Delsarte–Yudin bounds for 61 particles on the sphere S² with the dome-shaped repulsion max(0, 1 − (r/1.7)²)²

N = 61 classical particles lie on the unit sphere in ℝ³, and r is the chord between two. The energy E sums max(0, 1 − (r/1.7)²)² over all 1830 pairs, and E₀ is its minimum. Particles may coincide.

Bounds are rounded outwards (lower ones down, upper ones up). Gaps and the slack on the trial come from the printed bounds, and shares of the slack are rounded so that they add up.

Write max(0, 1 − (r/1.7)²)² as f(t), with t = x·y = 1 − r²/2. The zonal polynomials of S² are P₁ = t, P₂ = (3t² − 1)/2, P₃ = (5t³ − 3t)/2, P₄ = (35t⁴ − 30t² + 3)/8, P₅ = (63t⁵ − 70t³ + 15t)/8, … By the addition theorem, each structure factor S_k = 1 + (2/61) Σ_pairs P_k(t) is a sum of squares. For h = Σ c_k P_k,
E = 1860.5 c₀ − 30.5 h(1) + Σ_pairs (f − h) + 30.5 Σ_(k≥1) c_k S_k,
so E₀ ≥ 1860.5 c₀ − 30.5 h(1) if h ≤ f and c₁, c₂, … ≥ 0. Numerically f = 0.241 + 0.461 P₁ + 0.276 P₂ + 0.0360 P₃ − 0.0206 P₄ + 0.00554 P₅ + 0.00306 P₆ + … The negative P₄ term rules out h = f.

Linear programs find h, and interval arithmetic proves h ≤ f. The dual optimum (uncertified) gives a particle w partners at each contact point t, and its first negative S_k shows the least degree worth trying next.
degree | t (w) with w ≥ 0.01 | f(t) | lower bound | next S_k ≤ −0.002 (k ≤ 30) | seconds
1 | −0.017 (60) | 0.088 | 160 | S₂ = −29 | 0.05
2 | −1 (15), 0.311 (45) | 0, 0.274 | 375.5 | S₃ = −32 | 0.05
3 | −1 (10.2), 0 (40.7), 1 (9.2) | 0, 0.095, 1 | 397.214 | – | 0.05

The best of 300 descents puts the particles on 6 sites, to within r = 0.02: 1 site holding 11 and 5 sites holding 10. Pairs of sites lie at t = −1 (×1), −1.000 (×2), −0.015 (×4), 0.0002 (×4), 0.015 (×4). Its S_k start 0.0027, 0.017, 0.059, 36, 0.029, 7.6. Its verified energy gives 397.214 ≤ E₀ ≤ 397.473. Random positions average 440.72, so the correlation energy (the amount that the upper bound saves) is 43.25. Relative to the correlation energy, the gap is 549% at degree 1, 51% at 2 and 0.60% at 3.

A short certificate is exactly
h = 0.22988 + 0.4705 P₁ + 0.2701 P₂ + 0.0295 P₃,
with h ≤ f proved on 13 subintervals. It has h(1) = 0.99998 against f(1) = 1, so E₀ ≥ 397.192. Its slack on the trial is 0.281. From unrounded values, the S_k supply 82.0% of that, including S₁ (13.8%), S₂ (49.4%) and S₃ (18.8%). The table shares out the rest, assigning the trial's pairs to the nearest local minimum of f − h.
t | P₁, P₂, P₃ | f | h | pairs | share of slack
−1 | −1, 1, −1 | 0 | −0.00002 | 310 | 7.4%
7×10⁻⁵ | 7×10⁻⁵, −0.5, −0.0001 | 0.09487 | 0.09486 | 1240 | 8.6%
1 | 1, 1, 1 | 1.00000 | 0.99998 | 280 | 2.0%

The same h gives E₀ ≥ 0.11494N² − 0.49999N for every N.
N | lower | trial's sites × occupancy | upper
59 | 370.606 | 5×10 + 1×9 | 370.877
60 | 383.7846 | 6×10 | 383.8062
61 | 397.192 | 1×11 + 5×10 | 397.473
62 | 410.829 | 2×11 + 4×10 | 411.230
63 | 424.697 | 3×11 + 3×10 | 425.078

Must particles come close? If all pairs have r ≥ r₀, h ≤ f is only needed there, and degree 30 gives E ≥ 397.227 for r₀ = 0.02, E ≥ 397.297 for r₀ = 0.05 and E ≥ 398.102 for r₀ = 0.1. The last exceeds the upper bound, so every ground state has a pair with r < 0.1.